The order of the low levels of He₃H₂⁶⁺ (trigonal bipyramid, R = 0.8 bohr)

Two electrons move in the continuum around fixed nuclei: H(1) and H(2) are the poles of a trigonal bipyramid with every edge R, and He(1), He(2) and He(3) go round its equator, where R = 0.8. In atomic units Ĥ = h₁ + h₂ + 1/r₁₂, with h = −∇²/2 − 1/r_H(1) − 1/r_H(2) − 2/r_He(1) − 2/r_He(2) − 2/r_He(3). Energies omit the nuclear repulsion, 6·2/0.8 + 3·4/0.8 + 1/1.3064 ≈ 30.765. The point group is D3h, with H(1) at (0, 0, 0.65) and He(1) at (0.46, 0, 0) and the others placed by symmetry. Levels are numbered 1¹A₁′, 2¹A₁′, … in each sector. How much of their order can be proved?

Bounds are rounded outwards (lower ones down, upper ones up). Gaps come from the printed numbers.

The states of h below −1.65 are counted by the eigenvalues above 1 of its Birman–Schwinger kernel. Expanding that in 1925 Sturmians, with a bound on the rest, shows that eigenvalue number 30 is at most 0.938, so there are only 29: 6×a₁′ + 6×e′ + 4×a₂″ + 3×e″ + a₂′. Gaussian orbitals |i⟩ approximate those, and 2×a₁′ + e″ + e′ more allow for correlation. Bounds on their residuals prove h ≥ Σ eᵢ|i⟩⟨i| − 1.65(1 − P), where P projects on all 35. These are the main ones used below, with their radius about the centre of charge, their mean inverse distance from each kind of centre (which shows where they sit) and their e:

orbital | √⟨r²⟩ | ⟨1/r_H(1)⟩ | ⟨1/r_He(1)⟩ | e
1a₁′ | 0.599 | 1.42 | 1.87 | −10.625
1e′ | 0.849 | 1.09 | 1.57 | −6.711
1a₂″ | 0.932 | 1.53 | 1.17 | −6.267
2a₁′ | 1.42 | 0.87 | 0.91 | −4.435
3a₁′ | 1.4 | 1.06 | 0.88 | −3.697
2e′ | 1.5 | 0.75 | 0.90 | −3.523
1e″ | 1.5 | 0.82 | 0.80 | −3.408
3e′ | 1.9 | 0.61 | 0.72 | −3.089
2a₂″ | 2.0 | 0.70 | 0.62 | −2.974
4a₁′ | 2.7 | 0.50 | 0.52 | −2.370

Without repulsion a configuration has its bare energy, the sum of its e. A state with an electron outside P is only known to lie above −10.625 − 1.65 = −12.275, a ceiling on every bound from these orbitals. Bazley's projection restores part of the repulsion: by Cauchy–Schwarz, 1/r₁₂ is at least the operator that is (Q r₁₂ Q)⁻¹ on a set Q of configurations and 0 elsewhere, so that replacement lowers every level. Here Q holds all 1225 products, and the true Ĥ in the same space gives upper bounds (17 s). Each gap is relative to the level's distance below the one-electron ion at −10.624.

level | leading configuration (uncertified) | its bare energy | lower | upper | gap
1¹A₁′ | (1a₁′)² 99% | −10.625 − 10.625 = −21.250 | −19.781 | −19.660 | 1.3%
1³E′ | 1a₁′ 1e′ over 99% | −10.625 − 6.711 = −17.336 | −16.339 | −16.296 | 0.76%
1¹E′ | 1a₁′ 1e′ 98% | −10.625 − 6.711 = −17.336 | −15.992 | −15.821 | 3.3%
1³A₂″ | 1a₁′ 1a₂″ over 99% | −10.625 − 6.267 = −16.892 | −15.936 | −15.892 | 0.84%
1¹A₂″ | 1a₁′ 1a₂″ 98% | −10.625 − 6.267 = −16.892 | −15.691 | −15.554 | 2.8%
1³A₁′ | 1a₁′ 2a₁′ 99% | −10.625 − 4.435 = −15.060 | −14.314 | −14.289 | 0.68%
2¹A₁′ | 1a₁′ 2a₁′ 96% | −10.625 − 4.435 = −15.060 | −14.206 | −14.133 | 2.1%
2³A₁′ | 1a₁′ 3a₁′ 98% | −10.625 − 3.697 = −14.322 | −13.546 | −13.508 | 1.3%
3¹A₁′ | 1a₁′ 3a₁′ 95% | −10.625 − 3.697 = −14.322 | −13.528 | −13.483 | 1.6%
2³E′ | 1a₁′ 2e′ 97% | −10.625 − 3.523 = −14.148 | −13.408 | −13.376 | 1.2%
2¹E′ | 1a₁′ 2e′ 94% | −10.625 − 3.523 = −14.148 | −13.401 | −13.363 | 1.4%
1³E″ | 1a₁′ 1e″ 98% | −10.625 − 3.408 = −14.033 | −13.317 | −13.288 | 1.1%
1¹E″ | 1a₁′ 1e″ 96% | −10.625 − 3.408 = −14.033 | −13.309 | −13.275 | 1.3%
3³E′ | 1a₁′ 3e′ 97% | −10.625 − 3.089 = −13.714 | −13.140 | −13.095 | 1.8%
3¹E′ | 1a₁′ 3e′ 94% | −10.625 − 3.089 = −13.714 | −13.112 | −13.022 | 3.8%
2³A₂″ | 1a₁′ 2a₂″ 97% | −10.625 − 2.974 = −13.599 | −13.056 | −13.012 | 1.8%
2¹A₂″ | 1a₁′ 2a₂″ 95% | −10.625 − 2.974 = −13.599 | −13.029 | −12.944 | 3.7%
3³A₁′ | 1a₁′ 4a₁′ 98% | −10.625 − 2.370 = −12.995 | −12.550 | −12.513 | 2.0%
4¹A₁′ | 1a₁′ 4a₁′ 96% | −10.625 − 2.370 = −12.995 | −12.525 | −12.452 | 4.0%
1³A₂′ | (1e′)² over 99% | −6.711 − 6.711 = −13.422 | −12.487 | −12.436 | 2.8%
4¹E′ | (1e′)² 67% | −6.711 − 6.711 = −13.422 | −12.397 | −12.332 | 3.8%

The same calculation puts every other level at −12.301 or above, so exactly 6·1 + 5·2 + 6·3 + 4·6 = 58 states lie lower, counting each level's spin and spatial degeneracy. The proved order is 1¹A₁′ < 1³E′ < {1¹E′, 1³A₂″} < 1¹A₂″ < 1³A₁′ < 2¹A₁′ < {2³A₁′, 3¹A₁′} < {2³E′, 2¹E′} < {1³E″, 1¹E″} < {3³E′, 3¹E′, 2³A₂″, 2¹A₂″} < {3³A₁′, 4¹A₁′, 1³A₂′} < 4¹E′, with chains of overlapping enclosures in braces. Within braces, 3³E′ lies below 2³A₂″ and 2¹A₂″; 3³A₁′ lies below 1³A₂′. Repulsion puts 4¹A₁′ below 4¹E′, although 1a₁′ 4a₁′ starts 0.427 above (1e′)².

Separate Temple–Lehmann bounds with correlated Gaussians narrow 1¹A₁′ to [−19.6718082, −19.6717972], 1³E′ to [−16.300036, −16.299897] and 1³A₂″ to [−15.8969634, −15.8969330].

Where one configuration makes up at least half of both a triplet and a singlet of the same symmetry, the best of these enclosures test Hund's rule. The means are those of the pure configuration in each spin:

configuration | levels | ⟨r₁₂⟩ | ⟨1/r₁₂⟩ | singlet − triplet | lower level
1a₁′ 1e′ | 1³E′, 1¹E′ | 1.09, 0.828 | 1.06, 1.60 | [0.307897, 0.479036] | triplet
1a₁′ 1a₂″ | 1³A₂″, 1¹A₂″ | 1.13, 0.920 | 1.02, 1.40 | [0.2059330, 0.3429634] | triplet
1a₁′ 2a₁′ | 1³A₁′, 2¹A₁′ | 1.46, 1.42 | 0.794, 0.982 | [0.083, 0.181] | triplet
1a₁′ 3a₁′ | 2³A₁′, 3¹A₁′ | 1.40, 1.38 | 0.842, 0.918 | [−0.020, 0.063] | undecided
1a₁′ 2e′ | 2³E′, 2¹E′ | 1.47, 1.45 | 0.805, 0.874 | [−0.025, 0.045] | undecided
1a₁′ 1e″ | 1³E″, 1¹E″ | 1.51, 1.50 | 0.775, 0.823 | [−0.021, 0.042] | undecided
1a₁′ 3e′ | 3³E′, 3¹E′ | 1.90, 1.88 | 0.633, 0.709 | [−0.017, 0.118] | undecided
1a₁′ 2a₂″ | 2³A₂″, 2¹A₂″ | 2.00, 1.99 | 0.601, 0.669 | [−0.017, 0.112] | undecided
1a₁′ 4a₁′ | 3³A₁′, 4¹A₁′ | 2.58, 2.57 | 0.482, 0.540 | [−0.012, 0.098] | undecided